A ground-state bootstrap for a spin-½ chain with XIZ, ZIX, XZ and ZX terms

Each site n ∈ ℤ has a spin ½, with Pauli matrices Xₙ, Yₙ, Zₙ, and

H = Σₙ [−XₙZₙ₊₂ − ZₙXₙ₊₂ + 0.5 (XₙZₙ₊₁ + ZₙXₙ₊₁)].

Without a trial state, bound ⟨XₙZₙ₊₁⟩ and the energy per site, e, in every translation-invariant ground state.

Bounds are rounded outwards (lower ones down, upper ones up). Widths and percentages come from the printed bounds.

A ground state is stationary and no local operator A can lower its energy, so ⟨[H, A]⟩ = 0 and ⟨A†[H, A]⟩ ≥ 0. Here

[H, Xₙ] = 2i(0.5Xₙ₋₁Yₙ + 0.5YₙXₙ₊₁ − Xₙ₋₂Yₙ − YₙXₙ₊₂),
[H, Yₙ] = 2i(−0.5Xₙ₋₁Xₙ + 0.5Zₙ₋₁Zₙ − 0.5XₙXₙ₊₁ + 0.5ZₙZₙ₊₁ + Xₙ₋₂Xₙ − Zₙ₋₂Zₙ + XₙXₙ₊₂ − ZₙZₙ₊₂),
[H, Zₙ] = 2i(−0.5Zₙ₋₁Yₙ − 0.5YₙZₙ₊₁ + Zₙ₋₂Yₙ + YₙZₙ₊₂).

A semidefinite program over locally translation-invariant density matrices on four spins gives only ⟨XₙZₙ₊₁⟩ ≥ −0.708. Each line adds one equation, or the real part of one inequality, rescaled and with its strings translated to the origin. It was picked for its gain and brevity, from up to 12 violated ones tried at that step. Its value at the previous optimum and the program's new bound follow. Any last steps that gained almost nothing are left out.
- A = Y₁ − Y₂ − 2iZ₁X₂: ⟨7X₁Z₂ − 5Z₁X₂ + 12X₁Z₃ + 8Z₁X₃ + 8Z₁X₄⟩ ≥ 0 (was −4.95), and still ⟨XₙZₙ₊₁⟩ ≥ −0.708.
- A = 2X₁ − Z₂ − 2iY₁X₂: ⟨16X₁X₂ − 5X₁Z₂ + 4Y₁Y₂ − 17Z₁X₂ − 8X₁X₃ + 34X₁Z₃ + 34Z₁X₃ + 16X₁X₄⟩ ≥ 8 (was 3.73), and now ⟨XₙZₙ₊₁⟩ ≥ −0.707.
- A = 2Z₂ + iY₁Z₂ + 2iZ₁Y₂: ⟨3X₁Z₂ + 9Z₁X₂ − 12Z₁Z₂ + 8X₁X₃ − 34X₁Z₃ − 34Z₁X₃ − 8X₁Z₄ − 8Z₁X₄ − 16Z₁Z₄⟩ ≤ −8 (was −5.30), and now ⟨XₙZₙ₊₁⟩ ≥ −0.704.

Starting afresh from ⟨XₙZₙ₊₁⟩ ≤ 0.708:
- A = 2Y₁ + 2Y₂ + iX₁X₂: ⟨8X₁X₂ − 13X₁Z₂ − 4Y₁Y₂ − 13Z₁X₂ − 4X₁X₃ + 18X₁Z₃ + 18Z₁X₃ + 8X₁X₄⟩ ≥ 4 (was −9.19), and still ⟨XₙZₙ₊₁⟩ ≤ 0.708.
- A = Y₁ − Y₂ + 2iX₁Z₂: ⟨5X₁Z₂ − 7Z₁X₂ − 8X₁Z₃ − 12Z₁X₃ − 8X₁Z₄⟩ ≤ 0 (was 14.14), and now ⟨XₙZₙ₊₁⟩ ≤ 0.671.
- A = Z₂ + 2iX₁Y₂ + 2iY₁Z₂: ⟨16X₁X₂ + 25X₁Z₂ − 8Y₁Y₂ + Z₁X₂ + 20Z₁Z₂ − 46X₁Z₃ − 50Z₁X₃ − 16Z₁Z₃ + 16X₁X₄ − 8X₁Z₄ + 16Z₁Z₄⟩ ≤ 0 (was 19.92), and now ⟨XₙZₙ₊₁⟩ ≤ 0.653.
- A = X₁ + 2X₂ + iZ₁Y₂: ⟨4X₁Z₂ + 2Z₁X₂ − 4X₁Z₃ − 5Z₁X₃ + 2Z₁X₄⟩ ≤ 0 (was 1.16), and now ⟨XₙZₙ₊₁⟩ ≤ 0.650.

Starting afresh from e ≤ 2.122:
- A = 3Y₁Y₂ + Z₁X₂: ⟨6X₁X₂ − 9X₁Z₂ − 10Z₁X₂ + 6Z₁Z₂ − 3X₁X₃ + 38X₁Z₃ + 38Z₁X₃ − 3Z₁Z₃ + 6X₁X₄ + 6Z₁Z₄⟩ ≥ 0 (was −81.80), and now e ≤ 0.428.
- A = Y₁Y₂ + 3Z₁Z₂: ⟨16X₁Z₂ + 16Z₁X₂ − 25X₁Z₃ − 25Z₁X₃ + 6X₁Z₄ + 6Z₁X₄⟩ ≤ 0 (was 14.90), and now e ≤ 0.250.
- A = Y₁Y₂ − 2Z₁Z₂: ⟨X₁Z₂ + Z₁X₂ − 10X₁Z₃ − 10Z₁X₃ − 4X₁Z₄ − 4Z₁X₄⟩ ≤ 0 (was 5.57), and now e ≤ 0.059.

The state may be averaged over complex conjugation and over the Pauli strings that commute with H, which settles many equations. With the remaining ones that fit the window (for single strings A within it), and the inequalities of all A on k adjacent spins, the bounds are as follows. Widths are those of e, relative to the estimate |e| ≈ 1.6426 from the trial state below.

spins | k | equations | ⟨XₙZₙ₊₁⟩ | e | width / |e| | time
3 | 1 | 1 | −0.708 to 0.684 | −2.122 to 0.001 | 129% | 0.05 s
4 | 2 | 1 | −0.686 to 0.631 | −2.122 to −0.177 | 118% | 0.08 s
5 | 3 | 14 | −0.565 to 0.292 | −1.690 to −0.630 | 65% | 0.4 s
6 | 3 | 42 | −0.539 to 0.207 | −1.6737 to −0.641 | 63% | 7 s

A matrix-product state of bond dimension 32 has ⟨XₙZₙ₊₁⟩ = −0.4618 and proves e ≤ −1.6426. On six spins:

conditions | ⟨XₙZₙ₊₁⟩
equations only | −0.667 to 0.667
equations, k = 1 | −0.667 to 0.584
equations, k = 2 | −0.598 to 0.492
equations, k = 3 | −0.539 to 0.207
e ≤ −1.6426 only | −0.513 to −0.297
equations, k = 3, e ≤ −1.6426 | −0.493 to −0.357

The interval from commutators, of width 0.746, is 3.5 times wider than the one from the trial energy, of width 0.216. On six spins positivity alone gives e ≥ −1.6771, and commutators raise that to −1.6737, closing about 10% of its gap to −1.6426. Without a trial state, the best bounds are −0.539 ≤ ⟨XₙZₙ₊₁⟩ ≤ 0.207 and −1.6737 ≤ e ≤ −0.641. They come from the first table's row for six spins. The programs' certificates are not printed.